Casimir inequalities for a spin-(½, ½, 3/2, ½, ½) Heisenberg strip with five sites, one triangle and one pendant spin per cell

Each cell n ∈ ℤ has spins aₙ, bₙ, cₙ, dₙ and fₙ of lengths ½, ½, 3/2, ½ and ½ (ħ = 1), and

H = Σₙ [aₙ·bₙ + aₙ·cₙ + bₙ·cₙ + cₙ·dₙ + cₙ·fₙ + fₙ·aₙ₊₁].

Bound the ground-state energy per cell, e, in exact rationals by adding angular momenta.

Bounds and percentage ranges are rounded outwards (lower ends down, upper ends up), but a fraction's decimal after ≈ is rounded to the nearest. The gap and percentages come from the printed bounds.

Averaged over n, let x = ⟨aₙ·bₙ⟩, y = ⟨aₙ·cₙ⟩, z = ⟨bₙ·cₙ⟩, u = ⟨cₙ·dₙ⟩, v = ⟨cₙ·fₙ⟩ and w = ⟨fₙ·aₙ₊₁⟩, so that e = x + y + z + u + v + w. A block here is two groups of spins, with one coupling inside each and one between them. The pairs in a group of total length A add up to [A(A + 1) − Σs(s + 1)]/2, and groups of lengths A ≥ B have a scalar product in [−B(A + 1), AB]. A block's lowest level is a linear inequality on the means, and a linear program combines these.

Single bonds give x ≥ −3/4, y ≥ −5/4, z ≥ −5/4, u ≥ −5/4, v ≥ −5/4 and w ≥ −3/4, so e ≥ −3/4 − 5/4 − 5/4 − 5/4 − 5/4 − 3/4 = −13/2 = −6.5.

Blocks of three spins:
- (a₁ + b₁ + c₁)² ≥ 3/4 (spin ½ or more) puts its three pairs' sum at or above (3/4 − 2×3/4 − 15/4)/2, so x + y + z ≥ −9/4 (the last optimum had −13/4).
- f₁·(c₁ + a₂) ≥ −½×(2 + 1), so v + w ≥ −3/2 (was −2).
Then e = (x + y + z) + u + (v + w) ≥ −9/4 − 5/4 − 3/2 = −5. An optimal point is x = 1/4, y = −5/4, z = −5/4, u = −5/4, v = −5/4, w = −1/4. Such blocks of four gain nothing in x, y, z, u, v and w alone.

Blocks of up to five spins:
- With a₁ + c₁ of length 1 or 2, 4 b₁·(a₁ + c₁) + a₁·c₁ is at least −4 − 5/4 = −21/4 or −6 + 3/4 = −21/4, so 4x + y + 4z ≥ −21/4.
- With a₁ + b₁ of length 0 or 1, 2 c₁·(a₁ + b₁) + 5 a₁·b₁ is at least 0 − 15/4 = −15/4 or −5 + 5/4 = −15/4, so 5x + 2y + 2z ≥ −15/4.
- c₁·(a₁ + b₁ + d₁ + f₁) ≥ −3/2×(2 + 1), so y + z + u + v ≥ −9/2 (was −5).
- a₂·(f₁ + c₂) ≥ −½×(2 + 1), so y + w ≥ −3/2.
Then e = (1/9)(4x + y + 4z) + (1/9)(5x + 2y + 2z) + (1/3)(y + z + u + v) + (1/3)(y + w) + (2/3)u + (2/3)(v + w) ≥ −7/12 − 5/12 − 3/2 − 1/2 − 5/6 − 1 = −29/6 ≈ −4.8333. An optimal point is x = 5/36, y = −37/36, z = −43/36, u = −5/4, v = −37/36, w = −17/36. Such blocks of six gain nothing in x, y, z, u, v and w alone.

Bring in the uncoupled p = ⟨bₙ·dₙ⟩ and q = ⟨bₙ·fₙ⟩, which must cancel in the end:
- With b₁ + c₁ of length 1 or 2, (b₁ + c₁)·(a₁ + d₁ + f₁) + b₁·c₁ is at least −5/2 − 5/4 = −15/4 or −9/2 + 3/4 = −15/4, so x + y + z + u + v + p + q ≥ −15/4.
- b₁·d₁ ≤ ½×½, so p ≤ 1/4.
- b₁·f₁ ≤ ½×½, so q ≤ 1/4.
Then e = (1/7)(4x + y + 4z) + (3/7)(x + y + z + u + v + p + q) + (3/7)(y + w) + (4/7)u + (4/7)(v + w) − (3/7)p − (3/7)q ≥ −3/4 − 45/28 − 9/14 − 5/7 − 6/7 − 3/28 − 3/28 = −67/14 ≈ −4.7857. An optimal point is x = 5/28, y = −27/28, z = −5/4, u = −5/4, v = −27/28, w = −15/28, p = 1/4, q = 1/4.

Bring in the uncoupled r = ⟨fₙ·bₙ₊₁⟩ and t = ⟨fₙ·cₙ₊₁⟩, which must cancel in the end:
- With f₁ + b₂ + c₂ of length ½, 3/2 or 5/2, 3 a₂·(f₁ + b₂ + c₂) + f₁·b₂ + f₁·c₂ + b₂·c₂ is at least −9/4 − 9/4 = −9/2, −15/4 − 3/4 = −9/2 or −21/4 + 7/4 = −7/2, so 3x + 3y + z + 3w + r + t ≥ −9/2.
- With b₂ + c₂ of length 1 or 2, −4 f₁·(b₂ + c₂) + b₂·c₂ is at least −2 − 5/4 = −13/4 or −4 + 3/4 = −13/4, so z − 4r − 4t ≥ −13/4.
Then e = (1/2)(x + y + z + u + v + p + q) + (1/6)(3x + 3y + z + 3w + r + t) + (7/24)z + (1/24)(z − 4r − 4t) + (1/2)u + (1/2)(v + w) − (1/2)p − (1/2)q ≥ −15/8 − 3/4 − 35/96 − 13/96 − 5/8 − 3/4 − 1/8 − 1/8 = −19/4 = −4.75. An optimal point is x = 1/4, y = −1, z = −5/4, u = −5/4, v = −1, w = −1/2, p = 1/4, q = 1/4, r = −1/4, t = 3/4.

All two-group blocks of up to six among seven consecutive spins (ordered a₁, b₁, c₁, d₁, f₁, a₂, …), with 30 unknowns, stay at −19/4. The uncoupled p, q, r and t were picked with hindsight, by trying subsets of the means in this program's certificate.

From above, take products of blocks in which two groups at full length are coupled to their least total spin. The projection theorem gives the moments, and a bond between blocks has their product. Periods of 1 and 2 cells were searched.
- Single spins, repeated every two cells: point a₁, b₁, d₁, f₁, c₂ up and c₁, a₂, b₂, d₂, f₂ down. Then x = 1/4, y = −3/4, z = −3/4, u = −3/4, v = −3/4 and w = −1/4, so e ≤ −3.
- Pairs, repeated every two cells: couple c₁ with b₁ to total spin 1, pointing down, so that ⟨b₁·c₁⟩ = −5/4, ⟨cᶻ₁⟩ = −5/4 and ⟨bᶻ₁⟩ = 1/4; likewise c₂ with b₂, pointing up; point a₁, d₁, f₁ up and a₂, d₂, f₂ down. Then x = 1/8, y = −5/8, z = −5/4, u = −5/8, v = −5/8 and w = −1/4, so e ≤ −13/4 = −3.25.
- Up to five spins, repeated every two cells: couple a₁ + b₁ + d₁ + f₁ (spin 2) with c₁ to total spin ½, pointing up, so that, for example, ⟨a₁·c₁⟩ = −9/8, ⟨aᶻ₁⟩ = 1/4 and ⟨cᶻ₁⟩ = −1/2; likewise a₂ + b₂ + d₂ + f₂ with c₂, pointing down. Then x = 1/4, y = −9/8, z = −9/8, u = −9/8, v = −9/8 and w = −1/16, so e ≤ −69/16 = −4.3125.

Numerically, weighted clusters of 11 spins certify e ≥ −4.509 (0.2 s for the best cluster tried), and a matrix-product state of bond dimension 32 certifies e ≤ −4.462 (2 s). The gap between the rational bounds −19/4 and −69/16 is 0.438, about 9.8% of |e| ≈ 4.462. By the numerical bounds, the rational lower bound's own error is 55 to 66% of that gap.

The matrix-product state has x = 0.224, y = −0.984, z = −1.192, u = −1.172, v = −1.027, w = −0.312, p = 0.249, q = 0.236, r = −0.113 and t = 0.377 (uncertified). Its excess over −19/4 is the sum of each inequality's slack times its multiplier:

inequality | slack | multiplier | product
x + y + z + u + v + p + q ≥ −15/4 | 0.084 | 1/2 | 0.042
3x + 3y + z + 3w + r + t ≥ −9/2 | 0.356 | 1/6 | 0.059
z ≥ −5/4 | 0.058 | 7/24 | 0.017
z − 4r − 4t ≥ −13/4 | 1.002 | 1/24 | 0.042
u ≥ −5/4 | 0.078 | 1/2 | 0.039
v + w ≥ −3/2 | 0.161 | 1/2 | 0.081
p ≤ 1/4 | 0.001 | 1/2 | 0.001
q ≤ 1/4 | 0.014 | 1/2 | 0.007

These products, from the rounded means, add up to 0.288.

With coupling J on the w bonds, e = x + y + z + u + v + Jw. Leaving out the uncoupled pairs, the inequalities above give:

J | optimal x, y, z, u, v, w | e ≥
0 to 2/5 | 1/20, −23/20, −17/20, −5/4, −5/4, −1/4 | −89/20 − (1/4)J
2/5 to 7/4 | 5/36, −37/36, −43/36, −5/4, −37/36, −17/36 | −157/36 − (17/36)J
7/4 to 4 | 1/8, −3/4, −5/4, −5/4, −3/4, −3/4 | −31/8 − (3/4)J